Lower bounds from smaller clusters, for a trion on a neutral donor with hole mass 3 and electron mass 1

Five point charges move in continuous three-dimensional space, with H = Σ pᵢ²/2mᵢ + Σᵢ<ⱼ qᵢqⱼ/rᵢⱼ and ħ = 1. Particles 1 to 5 have charges +1, +1, −1, −1, −1 and masses ∞, 3, 1, 1, 1. E is the bottom of the spectrum. No exclusion principle is imposed, as if identical particles were bosons or all had different internal states. Labels such as 13 name groups of particles. Bound E by splitting H.

Bounds are rounded outwards (lower ones down, upper ones up). Gaps, and percentages of them, come from the printed numbers.

If H is split into pieces, E is at least the sum of their ground energies. An attraction −g/r with kinetic energy νk²/2, where the momentum k is conjugate to the separation, has the ground energy −g²/(2ν). An isolated pair has ν = 1/mᵢ + 1/mⱼ:
attracting pairs | g | ν | energy alone
13, 14, 15 | 1 | 1 | −0.5
23, 24, 25 | 1 | 4/3 | −0.375

Drop the repulsions (12, 34, 35, 45) and divide each particle's kinetic energy equally among its attractions. Rounded down, the pairs get ν₁₃ = ν₁₄ = ν₁₅ = 0.5; ν₂₃ = ν₂₄ = ν₂₅ = 11/18, so E ≥ −½[3 × 1/0.5 + 3 × 1/(11/18)] ≥ −5.4546. Better, particle 2 gives 1/3 to 23, 1/3 to 24 and 1/3 to 25; 3 gives 0.56 to 13 and 0.44 to 23; 4 gives 0.56 to 14 and 0.44 to 24; 5 gives 0.56 to 15 and 0.44 to 25. Then ν₁₃ = ν₁₄ = ν₁₅ = 0.56; ν₂₃ = ν₂₄ = ν₂₅ = 0.5511, and E ≥ −½[3 × 1/0.56 + 3 × 1/0.5511] ≥ −5.4005.

Any combination Σcₙpₙ with cⱼ − cᵢ = 1 (and c₁ = 0) is conjugate to the separation of i and j. A semidefinite program picks
k₁₃ = 0.169p₂ + p₃ + 0.058p₄ + 0.058p₅, ν₁₃ = 0.665
k₁₄ = 0.169p₂ + 0.058p₃ + p₄ + 0.058p₅, ν₁₄ = 0.665
k₁₅ = 0.169p₂ + 0.058p₃ + 0.058p₄ + p₅, ν₁₅ = 0.665
k₂₃ = −0.35p₂ + 0.65p₃ − 0.087p₄ − 0.087p₅, ν₂₃ = 0.751
k₂₄ = −0.35p₂ − 0.087p₃ + 0.65p₄ − 0.087p₅, ν₂₄ = 0.751
k₂₅ = −0.35p₂ − 0.087p₃ − 0.087p₄ + 0.65p₅, ν₂₅ = 0.751
To three decimals, Σνk² is 0.333p₂² + 0.998p₃² + 0.998p₄² + 0.998p₅² + 0.001p₂·p₃ + 0.001p₂·p₄ + 0.001p₂·p₅, and twice the kinetic energy is 0.333p₂² + p₃² + p₄² + p₅². Unrounded, the latter minus the former is positive semidefinite. So E ≥ −½[3 × 1/0.665 + 3 × 1/0.751] ≥ −4.2530.

A triple can also keep part of a repulsion. Each takes a positive part of the kinetic form, which fixes its three ν (rounded here, with their shares of the isolated values; the rest of each is spent in triples that lack that pair). Its energy is at least inf (hφ)/φ for its Hamiltonian h and any φ > 0 (Barta). Here log φ is a polynomial of 255 terms in compactified distances, and Bernstein expansions verify the infimum. With optimized shares:
134 (and likewise 135, 145): potential −0.365/r₁₃ − 0.365/r₁₄ + 0.48/r₃₄, with ν₁₃ = 0.2774 (28%), ν₁₄ = 0.2774 (28%), ν₃₄ = 0.4425 (22%). Its pair 13 alone would have −0.2401, and the triple is above −0.24050.
234 (and likewise 235, 245): potential −0.36/r₂₃ − 0.36/r₂₄ + 0.52/r₃₄, with ν₂₃ = 0.3164 (24%), ν₂₄ = 0.3164 (24%), ν₃₄ < 0.0001. Its pair 23 alone would have −0.2048, and the triple is above −0.20509.
123 (and likewise 124, 125): potential −0.27/r₁₃ − 0.28/r₂₃ + (1/3)/r₁₂, with ν₁₃ = 0.2759 (28%), ν₂₃ = 0.3025 (23%), ν₁₂ = 0.0006 (0.18%). Its pair 13 alone would have −0.1321, and the triple is above −0.13387.
So E ≥ −3 × 0.24050 − 3 × 0.20509 − 3 × 0.13387 ≥ −1.7384.

From above, 300 correlated Gaussians give E ≤ −1.0120, in ball arithmetic. Relative to that energy:
pieces | E ≥ | gap | seconds
pairs, equal shares | −5.4546 | 439% | –
pairs, tuned shares | −5.4005 | 434% | –
pairs, mixed momenta | −4.2530 | 320% | 0.02
triples | −1.7384 | 72% | 58
Thus −1.7384 ≤ E ≤ −1.0120, from the row for triples. Triples close 78% of the gap that pairs leave.

The rest is uncertified. The triples' own trial energies add up to −1.7311, so up to about 1.0% of their gap comes from bounding them, and the rest from the splitting. With the repulsions dropped, the best triples would give about −4.06. In the Gaussian state the repulsion is 0.491 (12) and 1.08 (34, 35, 45), or 48% of the pairs' gap of 3.2410. Each triple's mean in that state exceeds its bound. The last column is the loss, relative to |E|, of the best splitting without that triple and its copies.
triple | mean | excess, over all copies | loss without it
134 (×3) | −0.15652 | 0.25194 | 54%
234 (×3) | −0.09841 | 0.32004 | 52%
123 (×3) | −0.08241 | 0.15438 | 37%

The relaxations' optimal ⟨1/r⟩, beside the Gaussian state's:
pairs | coupling | pairs' optimum | triples' optimum | Gaussians
12 | +1 | dropped | 0.22 | 0.491
13, 14, 15 | −1 | 1.50 | 0.66 | 0.651
23, 24, 25 | −1 | 1.33 | 0.57 | 0.547
34, 35, 45 | +1 | dropped | under 0.003 | 0.359